Extinction rate of branching run-and-tumble particles

Each site of an infinite chain is empty (0) or holds a particle (moving right, R, or left, L). Strings of adjacent sites change as follows:
R → 0 and L → 0 at rate 1 each
R0 → 0R and 0L → L0 at rate 0.25 each
R → L and L → R at rate 0.75 each
R0 → RR and 0L → LL at rate 0.25 each
0R → LR and L0 → LR at rate 0.5 each
Bound the gap α above the empty state: the supremum of the rates at which the mean particle number decays exponentially from every finite start.

Bounds are rounded outwards (lower ones down, upper ones up). Percentages come from the printed bounds.

Let [w] count the occurrences of a pattern w, with * for any site, and let a prime denote the expected rate of change. Empty sites can be eliminated, as in [R0] = [R] − [RL] − [RR]. Then
[L]′ = −1.5[L] + 1.25[R] − 0.25[LL] − 0.5[LR] − 0.25[RL] − 0.5[RR]
[R]′ = 1.25[L] − 1.5[R] − 0.5[LL] − 0.5[LR] − 0.25[RL] − 0.25[RR]
[LL]′ = 0.25[L] − 4[LL] + 0.75[LR] + 0.5[RL] + 0.5[L*L] + 0.5[L*R] − 0.25[LLL] − 0.5[LLR] − 0.5[LRL] − 0.5[LRR] + 0.25[RLL]
[LR]′ = 0.5[L] + 0.5[R] + 0.25[LL] − 5[LR] + 0.25[RR] + 0.25[LLR] + 0.25[LRL] + 0.25[LRR] + 0.25[RLR]
[RL]′ = 0.75[LL] − 3.5[RL] + 0.75[RR] + 0.5[L*L] − 0.5[LLL] − 0.5[LRL] + [R*L] + 0.5[R*R] − [RLL] − 0.5[RLR] − [RRL] − 0.5[RRR]
[RR]′ = 0.25[R] + 0.75[LR] + 0.5[RL] − 4[RR] + 0.5[L*R] − 0.5[LLR] − 0.5[LRR] + 0.5[R*R] − 0.5[RLR] + 0.25[RRL] − 0.25[RRR]

Lower bounds. These equations need not close. It is enough to find a combination F, at least a multiple of the particle number, with F′ ≤ −γF in every finite configuration; then α ≥ γ.
- F = [L] + [R] has F′ = −0.25[L] − 0.25[R] − 0.75[LL] − [LR] − 0.5[RL] − 0.75[RR]. On the configurations R, L, RR, RL, LR, LL, −F′/F is 0.25, 0.25, 0.63, 0.50, 0.75, 0.63. In general −F′ − 0.25F = 0.75[RR] + 0.5[RL] + [LR] + 0.75[LL] ≥ 0, so α ≥ 0.25.
- F = 30[L] + 30[R] − 9[LL] − 10[LR] − 8[RL] − 9[RR] = 21[R] + 21[L] + 9[0R] + 8[0L] + [L0] has F′ = −14.75[L] − 14.75[R] + 5[LL] + 6.5[LR] + 4[RL] + 5[RR] − 8.5[L*L] − 9[L*R] + 6.25[LLL] + 6.5[LLR] + 6[LRL] + 6.5[LRR] − 8[R*L] − 8.5[R*R] + 5.75[RLL] + 6[RLR] + 5.75[RRL] + 6.25[RRR]. On the configurations R, L, RR, RL, LR, LL, −F′/F is 0.49, 0.49, 0.48, 0.49, 0.46, 0.48. In general −F′ − 0.46F = 1.04[RR] + 1.58[RL] + 1.04[LL] + 0.95[0R0] + 0.95[0L0] + 8.5[R0R] + 8[R0L] + 1.3[RRR] + 1.3[RRL] + 1.55[RLR] + 1.3[RLL] + 9[L0R] + 8.5[L0L] + 1.55[LRR] + 1.55[LRL] + 1.55[LLR] + 1.3[LLL] ≥ 0, so α ≥ 0.46.

Upper bounds. Ending the process once its particles span more than 2 sites only speeds the decay. The shapes R, L, RR, RL, LR, LL then have the generator G = [[−2.5,0.75,0.25,0,0.5,0], [0.75,−2.5,0,0,0.5,0.25], [2,0,−4.5,0.75,0.75,0], [1,1,0.75,−4.5,0,0.75], [1,1,0.75,0,−4.5,0.75], [0,2,0,0.75,0.75,−4.5]]. The vector f = (4, 4, 4, 4, 4, 4) has −Gf = (4, 4, 4, 4, 4, 4) ≤ 1.00f, so α ≤ 1.00. Widths 1, 2, 3, 5, 7 with f optimized give 1.75, 1.00, 0.734, 0.565, 0.525 (the last in 2 s).

An F with F′ ≥ −γF likewise gives α ≤ γ. Linear programs over the patterns up to each length, verified in integers, give:
length | α ≥ | α ≤ | seconds
1 | 0.250 | 1.00 | 0.1
2 | 0.482 | 0.678 | 0.2
3 | 0.505 | 0.579 | 0.2
4 | 0.508 | 0.542 | 0.7
5 | 0.509 | 0.526 | 9

So 0.509 ≤ α ≤ 0.525, a width of 3.0% of the upper bound. Counts of single sites reach 48% of the upper bound.